A sum of squares for the transverse-field Ising model on an infinite chain with bonds up to third neighbours

Each site has a spin ½ with Pauli matrices X, Y, Z, and a string is a product of these. H is the sum of h over all shifts of the site numbers. Enclose the ground-state energy per site, e₀, for
  (a) h = −3Z₁Z₂ − 2Z₁Z₃ − 2Z₁Z₄ − 5X₁
  (b) h = −3Z₁Z₂ − 3Z₁Z₃ − 3Z₁Z₄ − X₁

Bounds are rounded outwards (lower ones down, upper ones up). Unless stated otherwise, percentages come from the rounded numbers as printed.

(a) Giving each term its own lowest eigenvalue, e₀ ≥ −12. The aim is to write the energy as a constant plus squares A†A, whose means cannot be negative. H is unchanged by shifts. Average the ground state over them, and write ≃ between operators that then have equal means. In A†A, two strings with real coefficients leave a cross term only if they commute, and a relative factor i reverses that. Take
  A₁ = 2 − 2Z₁Z₂ + 2Z₁Z₃ + 2X₁ − 8X₂ − 2iY₂Z₃ − 3iY₂Z₄ − iZ₂Y₅
    A₁†A₁ = 94 − 8Z₁Z₂ + 8Z₁Z₃ + 8X₁ − 32X₂ − 40Z₂Z₃ − 24Z₁X₂Z₃ + 12Z₁X₂Z₄ − 32X₁X₂ − 48Z₂Z₄ + 16Y₂Y₅ + 12Z₃Z₄ ≃ 94 − 36Z₁Z₂ − 40Z₁Z₃ − 24X₁ − 24Z₁X₂Z₃ + 12Z₁X₂Z₄ − 32X₁X₂ + 16Y₁Y₄
  A₂ = 8 − 2Z₂Z₄ − 5Z₃Z₄ − 2X₃ − 3X₄ + iZ₁Y₂
    A₂†A₂ = 107 − 32Z₂Z₄ − 80Z₃Z₄ − 32X₃ − 48X₄ + 20Z₂Z₃ + 8Z₂X₃Z₄ − 4Z₁X₂Z₄ + 12X₃X₄ ≃ 107 − 32Z₁Z₃ − 60Z₁Z₂ − 80X₁ + 8Z₁X₂Z₃ − 4Z₁X₂Z₄ + 12X₁X₂
  A₃ = 3Z₁ − 3Z₄ − iY₁ + iY₄
    A₃†A₃ = 20 − 18Z₁Z₄ − 6X₁ − 6X₄ − 2Y₁Y₄ ≃ 20 − 18Z₁Z₄ − 12X₁ − 2Y₁Y₄
Let W = A₁†A₁ + 3A₂†A₂ + 8A₃†A₃, and compare it with the energy term by term:
operator | coefficient in W | in 72h
Z₁Z₂ | −36 + 3·(−60) = −216 | −216
Z₁Z₃ | −40 + 3·(−32) = −136 | −144
Z₁Z₄ | 8·(−18) = −144 | −144
X₁ | −24 + 3·(−80) + 8·(−12) = −360 | −360
Z₁X₂Z₃ | −24 + 3·8 = 0 | 0
Z₁X₂Z₄ | 12 + 3·(−4) = 0 | 0
X₁X₂ | −32 + 3·12 = 4 | 0
Y₁Y₄ | 16 + 8·(−2) = 0 | 0
1 | 94 + 3·107 + 8·20 = 575 | 0
So 72h ≃ W − 575 − 8Z₁Z₃ − 4X₁X₂. As ⟨W⟩ ≥ 0 and no string's mean exceeds 1 in size, e₀ ≥ (−575 − 8 − 4)/72 = −587/72 ≥ −8.1528.

For an upper bound, take these blocks side by side (unnormalized, with Z = 1 on ↑), repeated every two sites:
  5|↑⟩ + |↓⟩ on site 1, with ⟨X₁⟩ = 5/13, ⟨Z₁⟩ = 12/13
  5|↑⟩ + |↓⟩ on site 2, with ⟨X₂⟩ = 5/13, ⟨Z₂⟩ = 12/13
A term's mean is the product of its parts' means in the blocks. The terms of h and of its shift by 1 give e₀ ≤ [−3·(12/13)·(12/13) − 2·(12/13)·(12/13) − 2·(12/13)·(12/13) − 5·(5/13) − 3·(12/13)·(12/13) − 2·(12/13)·(12/13) − 2·(12/13)·(12/13) − 5·(5/13)]/2 = −1333/169 ≤ −7.8875.

Hence −8.1528 ≤ e₀ ≤ −7.8875, a gap of 3.4% of the trial energy's depth below the spectrum's mean (at 0). A ring of 12 sites gives −7.900 (uncertified). Of the unrounded lower bound's slack in that ring, in shares rounded to add up, the squares in turn hold 58%, 16%, 1%, and the leftover terms 25%.

(b) Term by term, e₀ ≥ −10. Average as before. Take
  A₁ = 3 + 3Z₁Z₂ − 9Z₂Z₄ + 3Z₂Z₅ + iZ₂Y₄
    A₁†A₁ = 109 + 18Z₁Z₂ − 54Z₂Z₄ + 18Z₂Z₅ − 54Z₁Z₄ + 18Z₁Z₅ − 54Z₄Z₅ − 18X₄ ≃ 109 − 36Z₁Z₂ − 54Z₁Z₃ − 36Z₁Z₄ + 18Z₁Z₅ − 18X₁
Let W = A₁†A₁:
operator | in W | in 18h
Z₁Z₂ | −36 | −54
Z₁Z₃ | −54 | −54
Z₁Z₄ | −36 | −54
X₁ | −18 | −18
Z₁Z₅ | 18 | 0
1 | 109 | 0
So 18h ≃ W − 109 − 18Z₁Z₂ − 18Z₁Z₄ − 18Z₁Z₅. Thus e₀ ≥ (−109 − 18 − 18 − 18)/18 = −163/18 ≥ −9.0556.

For an upper bound, take the uniform mixture with Z₁Z₂ = Z₁Z₃ = 1, repeated every two sites. Only products of the fixed strings have nonzero means, so ⟨Z₁Z₄⟩ = ⟨Z₂Z₃⟩ = ⟨Z₂Z₄⟩ = ⟨Z₂Z₅⟩ = 1, ⟨X₁⟩ = ⟨X₂⟩ = 0. The terms of h and of its shift by 1 give e₀ ≤ [−3 − 3 − 3 − 3 − 3 − 3]/2 = −9.

Hence −9.0556 ≤ e₀ ≤ −9, a gap of 0.62% of the trial energy's depth below the spectrum's mean (at 0). A ring of 12 sites gives −9.028.